Linear H₄³⁺ along a magnetic field of 4.7e9 T

Nuclei of charges 1, 1, 1 and 1 are fixed on the z axis at −0.45, −0.15, 0.15 and 0.45, at distances r₁, r₂, r₃ and r₄ from the electron. In atomic units the nonrelativistic electron has H = ½(p + A)² − 10000 − 1/r₁ − 1/r₂ − 1/r₃ − 1/r₄, with A = 10000(−y, x, 0), so B = 20000, and the lowest Landau level is at 0. In the 3D continuum, enclose E, the lowest level with L_z = −2.

Bounds, including those on constants and percentages, are rounded outwards (lower ones down, upper ones up), as are the least and greatest depths. Gaps and percentages come from the printed numbers.

A share 0.0077 of p²/2 holds the united charge's level n = 3 at −(8/9)/0.0077, and lowers the Landau level by 30000(1 − √0.9923) ≈ 116, so E ≥ −232.

The Landau level n costs 20000n. Let Vₙ(z) be the attraction's element between levels 0 and n. A unit charge at the origin has V₀ = 100·[(3 − 4ζ² + 4ζ⁴)g + 6ζ − 4ζ³]/8, with ζ = 100·|z| and g = √π exp(ζ²) erfc ζ. That peaks at (3/8)√(10000π) ≤ 66.5, where (Vₙ/V₀)² = 1/12, 3/128 and 5/512 for n = 1, 2, 3, and falls as 1/|z| − 0.00015/|z|³. On n ≥ 1, a computed matrix norm gives 1/r ≤ 0.53n√B, so the attraction uses at most 4·0.53/√20000 ≤ 0.015 of those levels' cost. Completing the square on them puts E between the lowest levels of the 1D wells V₀ (of all the nuclei) and
  W = V₀ + Y/0.985,  Y = Σ Vₙχₙ over all n ≥ 1.
Freezing z gives χₙ = Vₙ/(20000n), and Schur's test allows the smoothed χₙ = (20000n + ½p_z²)⁻¹Vₙ. The table's Y is summed from unrounded Vₙ.
z | axial attraction | V₀ | V₁ | V₂ | frozen Y | smoothed Y
0 | 17.8 | 17.7 | 0.0519 | 4.6e-4 | 1.3e-7 | 1.4e-7
0.15 | ∞ | 74.8 | 19.2 | 10 | 0.022 | 0.018
0.3 | 16.9 | 16.8 | 0.0511 | 4.6e-4 | 1.3e-7 | 1.3e-7
0.45 | ∞ | 72.6 | 19.2 | 10 | 0.022 | 0.018
0.455 | 206 | 68.0 | 15.7 | 7.3 | 0.014 | 0.013
0.46 | 106 | 59.4 | 10.4 | 3.9 | 0.0059 | 0.0060
0.47 | 55.8 | 44.4 | 4.26 | 0.97 | 9.3e-4 | 0.0011
0.49 | 30.6 | 28.6 | 0.988 | 0.095 | 4.9e-5 | 5.6e-5
0.55 | 14.9 | 14.8 | 0.0834 | 0.0016 | 3.5e-7 | 3.6e-7
0.85 | 5.70 | 5.69 | 0.00173 | 1.9e-6 | 1.5e-10 | 1.5e-10

The nodes of u″ = −q²u, q² = 2(depth + ε), count the levels below ε. Take ε = −36.8 with the frozen W's greatest depth in each step, and ε = −21.1 with V₀'s least. Start from u′(0) = 0, by symmetry, and carry q and u′/u unrounded.
z | greatest | q | final u′/u | least | q | final u′/u
0 to 0.09 | 24.9 | 4.88i | 2.01 | 17.6 | 2.65i | 0.618
0.09 to 0.12 | 37.6 | 1.26 | 1.85 | 24.7 | 2.68 | 0.395
0.12 to 0.14 | 61.9 | 7.09 | 0.813 | 37.5 | 5.73 | −0.262
0.14 to 0.16 | 74.9 | 8.73 | −0.715 | 61.7 | 9.01 | −1.91
0.16 to 0.18 | 61.8 | 7.07 | −1.75 | 37.3 | 5.69 | −2.67
0.18 to 0.22 | 37.5 | 1.18 | −1.94 | 22.3 | 1.55 | −3.09
0.22 to 0.34 | 22.5 | 5.35i | 1.37 | 16.7 | 2.97i | −3.23
0.34 to 0.42 | 35.8 | 1.41i | 1.38 | 17.5 | 2.68i | −3.58
0.42 to 0.45 | 72.6 | 8.46 | −0.783 | 35.6 | 5.39 | −5.00
0.45 to 0.49 | 72.6 | 8.46 | −3.89 | 28.5 | 3.85 | −7.00
Beyond 0.49 the depths 28.7 and 0 add a node if u′/u < −4.02 and −6.50. With 0 and 1 nodes in z > 0, −36.8 ≤ E ≤ −21.1.

With fine steps, and χ₁ to χ_N smoothed and used in the trial f(z)(|0⟩ + Σχₙ|n⟩):
N | lower | upper | gap/binding | seconds
0 | −26.8912 | −26.8882 | 0.011% | 1
1 | −26.8911 | −26.8894 | 0.0063% | 1
3 | −26.8911 | −26.8895 | 0.0060% | 1
10 | −26.8911 | −26.8895 | 0.0060% | 1
Relative gaps use the electron's binding energy at the best upper bound, 26.8895, or about 732 eV. The adiabatic approximation, which keeps V₀ alone, has its level between −26.8898 and −26.8882. So the fine steps account for a gap of at most 0.0060%, and that approximation misses at most 0.011% of the binding. The binding energy is overstated 8.6 times by the shared kinetic energy.

The adiabatic state has ⟨V₀⟩ ≈ 29.5 and √⟨z²⟩ ≈ 0.267 (uncertified), and rms distance from the axis √(6/20000) ≈ 0.0173.

At spacing R the nuclei repel with (13/3)/R:
R | E from | to | total from | to
0.075 | −56.350 | −56.346 | 1.427 | 1.432
0.15 | −40.462 | −40.459 | −11.574 | −11.570
0.225 | −32.035 | −32.032 | −12.776 | −12.772
0.3 | −26.892 | −26.889 | −12.448 | −12.444
0.45 | −21.032 | −21.030 | −11.403 | −11.400
0.6 | −17.904 | −17.902 | −10.682 | −10.679
1.2 | −13.752 | −13.750 | −10.141 | −10.138
So among equal spacings the total has a local minimum between R = 0.15 and 0.3. A lone H with L_z = −2 has its lowest level between −11.476 and −11.474, so at R = 0.225 the ion lies at least 1.29 below that and distant bare nuclei. The loss of a single nucleus isn't tested.